The spin of four strongly repelling electrons on a complete bipartite graph of 2 and 7 sites

The nine sites have one orbital each, and the 14 bonds are 2–3, 1–3, 1–4, 1–5, 1–6, 1–7, 1–8, 1–9, 2–4, 2–5, 2–6, 2–7, 2–8 and 2–9. The Hamiltonian is H = −t Σ hᵢⱼ + U Σ nᵢ↑nᵢ↓, where hᵢⱼ = Σσ (c†ᵢσ cⱼσ + h.c.) hops along a bond. Here t = 1, so energies are in units of t.

This finite Hubbard model holds four electrons, and E(S) is its lowest energy with total spin S. Which spin does the ground state have at large U, and from which U on can that be proved?

Each U that suffices for the proof is rounded up, as are bounds marked ≤. Ratios come from the printed numbers.

The one-electron levels are ±3.74166 and 0 (seven times). The fully polarized state fills the lowest four, for an energy of −3.7417 at any U. Let T be the hopping, P project on states with no doubly occupied site, and Q = 1 − P. At U = ∞ only PTP is left.

S | multiplets in P | in Q | lowest of T | lowest of PTP
0 | 252 | 288 | −7.4833 | −5.65685
1 | 378 | 252 | −7.4833 | −5.61177
2 | 126 | 0 | −3.7417 | −3.74166

The singlet wins at U = ∞, and since that state feels no repulsion, its energy E* ≈ −5.65685 is an upper bound at every U. For another spin, let γ be the height of PTP above E*, and κ the depth of T below E*, so that Q(H − E*)Q ≥ U − κ. With B = QTP, the Schur complement shows that this spin lies above E* once U > κ + ‖B(PTP − E*)⁻¹B†‖, and more crudely once U > κ + ‖B‖²/γ. For S = 1 the crude value is about 1.8265 + 22.51/0.04508. Keeping all of QHQ gives the exact U at which the spin passes E*. Each value is rounded up and verified (0.3 s in all), and covers every larger U. S = 2 has no states in Q, and stays above E*.

S | κ | γ | ‖B‖² | U that suffices: crude | with the resolvent | with all of QHQ
1 | 1.8265 | 0.04508 | 22.51 | 502 | 205 | 199

So the ground state is a singlet for every U ≥ 199. The crude test asks for 2.5 times that, and the resolvent for 1.03 times. The singlet's own energy is lower at finite U, and an upper bound found at one U holds for all smaller U. Using it in place of E* extends the proof a step at a time.

from U | E(0) ≤ | first other spin to reach it | proved down to U
199 | −5.7030 | 1 | 96
96 | −5.7505 | 1 | 61.9
61.9 | −5.7988 | 1 | 44.9
44.9 | −5.8479 | 1 | 34.7
34.7 | −5.8978 | 1 | 28
28 | −5.9477 | 1 | 23.2
23.2 | −5.9982 | 1 | 19.7
19.7 | −6.0475 | 1 | 17

Together these prove S = 0 for all U ≥ 17, where we stop. Uncertified values of E(S) − E*, for the spins that depend on U, are:

U | S = 0 | S = 1
5 | −0.970 | −0.935
10 | −0.648 | −0.601
20 | −0.386 | −0.335
50 | −0.173 | −0.124
100 | −0.090 | −0.043
200 | −0.046 | 0.0004
500 | −0.019 | 0.027

Other electron numbers N < 9 go the same way, where no spin has over 2600 multiplets.

N | E* | other S | κ | γ | ‖B‖² | U with the resolvent | with all of QHQ
2 | −6.1644 (S = 0) | 1 | −2.4227 | 2.4227 | 0.00 | 0 | 0
3 | −5.9015 (S = 1/2) | 3/2 | −2.1598 | 2.1598 | 0.00 | 0 | 0
5 | −5.3658 (S = 1/2) | 3/2 | 2.1175 | 0.0813 | 21.17 | 114 | 108
5 | the same | 5/2 | −1.6241 | 1.6241 | 0.00 | 0 | 0